Kerr modes with pair creation on an infinite decorated chain of three sites per cell

The a are boson annihilation operators, with no limit on the numbers n = a†a. H is the sum of h over all shifts of the site numbers by multiples of 3. Enclose the ground-state energy per cell, e₀, for
  (a) h = 2a₁†a₁ − 4a₂†a₂ − 4a₃†a₃ + 3a₁†²a₁² + 2a₂†²a₂² + 3a₃†²a₃² − (3a₁a₂ + 2a₁a₃ + 6a₁² + 6a₂² + 6a₃a₆ + 8a₃² + h.c.)
  (b) h = −4a₁†a₁ − 8a₃†a₃ + a₁†²a₁² + 2a₂†²a₂² + a₃†²a₃² − (4a₁a₂ + a₁a₃ + 6a₁² + a₃a₆ + h.c.)
  (c) h = 2a₁†a₁ − 2a₂†a₂ + 2a₃†a₃ + 2a₁†²a₁² + 2a₂†²a₂² + a₃†²a₃² − (2a₁a₂ + 2a₁a₃ + 8a₁² + 8a₂² + a₃a₆ + 8a₃² + h.c.)
  (d) h = 4a₁†a₁ + 4a₂†a₂ + 4a₃†a₃ + a₁†²a₁² + a₂†²a₂² + 2a₃†²a₃² − (2a₁a₂ + 3a₁a₃ + 3a₁² + 8a₂² + 3a₃a₆ + 8a₃² + h.c.)

Bounds are rounded outwards (lower ones down, upper ones up). Percentages come from the rounded numbers as printed.

(a) With |A|² = A†A, put each term that changes the n's into a square:
  (1/2)|3a₁ − 2a₂†|² = 2 + (9/2)a₁†a₁ + 2a₂†a₂ − (3a₁a₂ + h.c.)
  (1/3)|3a₁ − 2a₃†|² = 4/3 + 3a₁†a₁ + (4/3)a₃†a₃ − (2a₁a₃ + h.c.)
  6|a₃ − a₆†|² = 6 + 6a₃†a₃ + 6a₆†a₆ − (6a₃a₆ + h.c.)
  2|−3 + a₁²|² = 18 + 2a₁†²a₁² − (6a₁² + h.c.)
  (1/3)|−9 + 2a₂²|² = 27 + (4/3)a₂†²a₂² − (6a₂² + h.c.)
  (4/3)|−6 + a₃²|² = 48 + (4/3)a₃†²a₃² − (8a₃² + h.c.)
Since a†²a² = n(n − 1), what is left, up to shifts, is −307/3 and a function of each whole number n:
  n₁(n₁ − 1) − (11/2)n₁ ≥ −21/2, at n₁ = 3
  (2/3)n₂(n₂ − 1) − 6n₂ ≥ −50/3, at n₂ = 5
  (5/3)n₃(n₃ − 1) − (52/3)n₃ ≥ −54, at n₃ = 6
The squares are nonnegative, so adding all this gives e₀ ≥ −367/2 = −183.5.

For an upper bound, take coherent states with α = (1.6, 2.2, 2.4) in every cell, which replace each a and a† by its α. Then ⟨h⟩ = 2·2.56 − 4·4.84 − 4·5.76 + 3·6.5536 + 2·23.4256 + 3·33.1776 − 6·3.52 − 4·3.84 − 12·2.56 − 12·4.84 − 12·5.76 − 16·5.76 = −157.7952.

Hence −183.5 ≤ e₀ ≤ −157.7952, a gap of 16% of the trial energy's depth below the vacuum (at 0).

(b) Take
  2|a₁ − 2a₂†|² = 8 + 2a₁†a₁ + 8a₂†a₂ − (4a₁a₂ + h.c.)
  (1/12)|3a₁ − 4a₃†|² = 4/3 + (3/4)a₁†a₁ + (4/3)a₃†a₃ − (a₁a₃ + h.c.)
  |a₃ − a₆†|² = 1 + a₃†a₃ + a₆†a₆ − (a₃a₆ + h.c.)
  (2/3)|−9 + a₁²|² = 54 + (2/3)a₁†²a₁² − (6a₁² + h.c.)
What is left, up to shifts, is −193/3 and
  (1/3)n₁(n₁ − 1) − (27/4)n₁ ≥ −451/12, at n₁ = 11
  2n₂(n₂ − 1) − 8n₂ ≥ −12, at n₂ = 2
  n₃(n₃ − 1) − (34/3)n₃ ≥ −38, at n₃ = 6
So e₀ ≥ −1823/12 ≥ −151.9167.

For an upper bound, take coherent states with α = (3, 1.5, 2.5) in every cell. Then ⟨h⟩ = −4·9 − 8·6.25 + 81 + 2·5.0625 + 39.0625 − 8·4.5 − 2·7.5 − 12·9 − 2·6.25 = −127.3125.

Hence −151.9167 ≤ e₀ ≤ −127.3125, a gap of 19% of the trial energy's depth below the vacuum (at 0).

(c) Take
  2|a₁ − a₂†|² = 2 + 2a₁†a₁ + 2a₂†a₂ − (2a₁a₂ + h.c.)
  (1/6)|4a₁ − 3a₃†|² = 3/2 + (8/3)a₁†a₁ + (3/2)a₃†a₃ − (2a₁a₃ + h.c.)
  |a₃ − a₆†|² = 1 + a₃†a₃ + a₆†a₆ − (a₃a₆ + h.c.)
  (4/9)|−9 + 2a₁²|² = 36 + (16/9)a₁†²a₁² − (8a₁² + h.c.)
  (8/5)|−5 + a₂²|² = 40 + (8/5)a₂†²a₂² − (8a₂² + h.c.)
  (8/9)|−9 + a₃²|² = 72 + (8/9)a₃†²a₃² − (8a₃² + h.c.)
What is left, up to shifts, is −305/2 and
  (2/9)n₁(n₁ − 1) − (8/3)n₁ ≥ −28/3, at n₁ = 6
  (2/5)n₂(n₂ − 1) − 4n₂ ≥ −12, at n₂ = 5
  (1/9)n₃(n₃ − 1) − (3/2)n₃ ≥ −35/6, at n₃ = 7
So e₀ ≥ −539/3 ≥ −179.6667.

For an upper bound, take coherent states with α = (2.2, 2.2, 3) in every cell. Then ⟨h⟩ = 2·4.84 − 2·4.84 + 2·9 + 2·23.4256 + 2·23.4256 + 81 − 4·4.84 − 4·6.6 − 16·4.84 − 16·4.84 − 2·9 − 16·9 = −169.9376.

Hence −179.6667 ≤ e₀ ≤ −169.9376, a gap of 5.7% of the trial energy's depth below the vacuum (at 0).

(d) Take
  |a₁ − 2a₂†|² = 4 + a₁†a₁ + 4a₂†a₂ − (2a₁a₂ + h.c.)
  (1/2)|3a₁ − 2a₃†|² = 2 + (9/2)a₁†a₁ + 2a₃†a₃ − (3a₁a₃ + h.c.)
  3|a₃ − a₆†|² = 3 + 3a₃†a₃ + 3a₆†a₆ − (3a₃a₆ + h.c.)
  (3/4)|−4 + a₁²|² = 12 + (3/4)a₁†²a₁² − (3a₁² + h.c.)
  |−8 + a₂²|² = 64 + a₂†²a₂² − (8a₂² + h.c.)
  (8/5)|−5 + a₃²|² = 40 + (8/5)a₃†²a₃² − (8a₃² + h.c.)
What is left, up to shifts, is −125 and
  (1/4)n₁(n₁ − 1) − (3/2)n₁ ≥ −3, at n₁ = 3
  nothing on site 2
  (2/5)n₃(n₃ − 1) − 4n₃ ≥ −12, at n₃ = 5
So e₀ ≥ −140.

For an upper bound, take coherent states with α = (2, 2.6, 2.2) in every cell. Then ⟨h⟩ = 4·4 + 4·6.76 + 4·4.84 + 16 + 45.6976 + 2·23.4256 − 4·5.2 − 6·4.4 − 6·4 − 16·6.76 − 6·4.84 − 16·4.84 = −114.8912.

Hence −140 ≤ e₀ ≤ −114.8912, a gap of 22% of the trial energy's depth below the vacuum (at 0).